Ground-space overlaps and the gap of a 4-state chain with a matrix-product ground state

On an infinite chain with the states |0⟩, |1⟩, |2⟩, |3⟩, Ω has amplitudes ⋯A(s₁)A(s₂)⋯, where
A(0) = [[0,0], [1,1]]
A(1) = [[2,0], [2,1]]
A(2) = [[0,1], [2,0]]
A(3) = [[1,1], [1,−2]]
In H = Σhᵢ, each h projects 2 adjacent sites on the kernel of their density matrix in Ω. Bound the bulk gap Δ.

All bounds are rounded outwards (lower ones down, upper ones up). Percentages come from the printed bounds.

The entries of A(s₁)A(s₂) give the 2-site states that occur in Ω:
(1,1): 4|11⟩ + 2|13⟩ + |20⟩ + 2|21⟩ + 2|22⟩ + |23⟩ + |30⟩ + 4|31⟩ + 2|32⟩ + 2|33⟩
(1,2): 2|12⟩ + 2|13⟩ + |20⟩ + |21⟩ − 2|23⟩ + |30⟩ + |31⟩ + |32⟩ − |33⟩
(2,1): |00⟩ + 4|01⟩ + 2|02⟩ + 2|03⟩ + |10⟩ + 6|11⟩ + 2|12⟩ + 3|13⟩ + 4|21⟩ + 2|23⟩ − 2|30⟩ − 2|31⟩ − 4|32⟩ − |33⟩
(2,2): |00⟩ + |01⟩ + |02⟩ − |03⟩ + |10⟩ + |11⟩ + 2|12⟩ + 2|22⟩ + 2|23⟩ − 2|30⟩ − 2|31⟩ + |32⟩ + 5|33⟩
They span 4 of 16 dimensions. Products of length 1 span all 2×2 matrices and 2 sites have exactly 4 zero-energy states. So on any longer stretch those differ only by their end indices, and Ω is the infinite chain's only one.

Lower bounds. Let εₘ be the least nonzero level of m consecutive terms with open ends. Terms more than 1 apart commute, so their products are ≥ 0, and ‖h‖ ≤ 1. Squaring the block and adding its translates, as Knabe did, then gives Δ ≥ (mεₘ − 1)/(m − 1), which no length below makes positive. A semidefinite program also finds a γ for which H² − γH splits into positive m-term pieces and positive distant products, so Δ ≥ γ.
m | largest matrix | εₘ ≥ | unknowns in the program | γ | seconds
2 | 64 | 0.1227 | 78 | fails (≈ −0.17) | 0.04
3 | 256 | 0.1397 | 1830 | 0.0880 | 5
4 | 1024 | 0.1286 | – | not run | 1

The transfer map E(X) = ΣA(s)XA(s)ᵀ is [[5,1,1,2], [5,0,3,−2], [5,3,0,−2], [10,1,1,6]] on X₁₁,X₁₂,X₂₁,X₂₂. From (x + 3)(x − 10)(x² − 4x − 3) = 0 its top eigenvalue is λ = 10, with left eigenvector L = [[16,3], [3,5]] and right R = diag(2, 5). The next in modulus is 4.646, so the correlation length is 1.30.

Inner products of n-site ground states are entries of Eⁿ:
E²: [[55,10,10,18], [20,12,3,−8], [20,3,12,−8], [120,19,19,52]]
E³: [[555,103,103,178], [95,21,48,−38], [95,48,21,−38], [1310,229,229,476]]
E⁴: [[5585,1042,1042,1766], [440,201,120,−176], [440,120,201,−176], [13600,2473,2473,4560]]
They fix δ = ‖G_XY G_YZ − G_XYZ‖, where G projects on the zero-energy states of adjacent stretches X, Y, Z. Following Fannes, Nachtergaele and Werner, cover the chain by blocks XY of m terms, s = |X| = |Z| sites apart. Each is at least εₘ(1 − G), and those projectors add up to an operator with gap at least 1 − 2δ. Averaging over the s placements gives Δ ≥ (s/m)εₘ(1 − 2δ):
2+1+2 sites: δ ≤ 0.777, no bound
2+2+2 sites: δ ≤ 0.325, Δ ≥ (2/3)·0.1397·0.35 ≥ 0.0325
3+2+3 sites: δ ≤ 0.319, Δ ≥ (3/4)·0.1286·0.362 ≥ 0.0349
Nachtergaele's martingale method instead sorts an excitation by the leftmost site Z at which it leaves the ground space. If YZ has n sites and m terms, X is infinite and δ√n < 1, then Δ ≥ εₘ(1 − δ√n)²/m:
∞+2+1 sites: δ ≤ 0.288, δ√3 ≤ 0.499, Δ ≥ 0.1227·0.501²/2 ≥ 0.0153
∞+3+1 sites: δ ≤ 0.139, δ√4 ≤ 0.278, Δ ≥ 0.1397·0.722²/3 ≥ 0.0242
∞+4+1 sites: δ ≤ 0.0648, δ√5 ≤ 0.145, Δ ≥ 0.1286·0.855²/4 ≥ 0.0235

One site has density matrix [[35,57,35,−19], [57,241,79,73], [35,79,120,82], [−19,73,82,174]]/570. A single mode Σₓe^(ikx)(Oₓ − ⟨O⟩)Ω is orthogonal to Ω, so Δ is at most its energy f/S, where f and S are the Fourier sums over all x of ⟨O₀†HOₓ⟩ and of the connected Cₓ = ⟨O₀†Oₓ⟩. Cₓ and S come from unrounded values. The 9 best distinct bounds from the |s⟩⟨t|, with k the best multiple of π/2 or π/3 for each O:
O | ⟨O⟩ | C₀, C₁, C₂ | f | k | S | Δ ≤
|1⟩⟨0| | 1/10 | 293/5700, 2/1425, −1/500 | 0.0637 + 0.00218 cos k | π/3 | 0.0576 | 1.13
|1⟩⟨1| | 241/570 | 0.244, 0.0291, 0.0132 | 0.267 − 0.00977 cos k | 0 | 0.352 | 0.731
|1⟩⟨2| | 79/570 | 0.191, 0.0324, 0.00544 | 0.1856 + 0.02715 cos k | 0 | 0.2750 | 0.774
|1⟩⟨3| | 73/570 | 0.289, 0.0439, 0.0143 | 0.326 + 0.0387 cos k | 0 | 0.431 | 0.847
|2⟩⟨3| | 41/285 | 0.285, −0.0428, 0.0117 | 0.396 − 0.0346 cos k | π | 0.404 | 1.07
|3⟩⟨0| | −1/30 | 0.0603, 1/8550, 53/9000 | 0.0434 + 0.00336 cos k | π | 0.0721 | 0.556
|3⟩⟨1| | 73/570 | 0.406, 0.0439, 0.0143 | 0.446 + 0.0237 cos k | 0 | 0.549 | 0.856
|3⟩⟨2| | 41/285 | 0.190, −0.0428, 0.0117 | 0.1959 − 0.03368 cos k | π | 0.3096 | 0.742
|3⟩⟨3| | 29/95 | 0.212, 0.0242, 0.0115 | 0.2417 + 0.01179 cos k | 0 | 0.3033 | 0.836
Optimizing a plane wave of one tensor that replaces the A's on 1, 2, 3, 4 sites (12, 48, 192, 768 parameters, 4 s) gives Δ ≤ 0.111, 0.108, 0.107, 0.107 at k = 0.

So 0.0880 ≤ Δ ≤ 0.107, a width of 18% of the upper bound. Overlapping blocks reach 33% of the upper bound, and the martingale method 23%.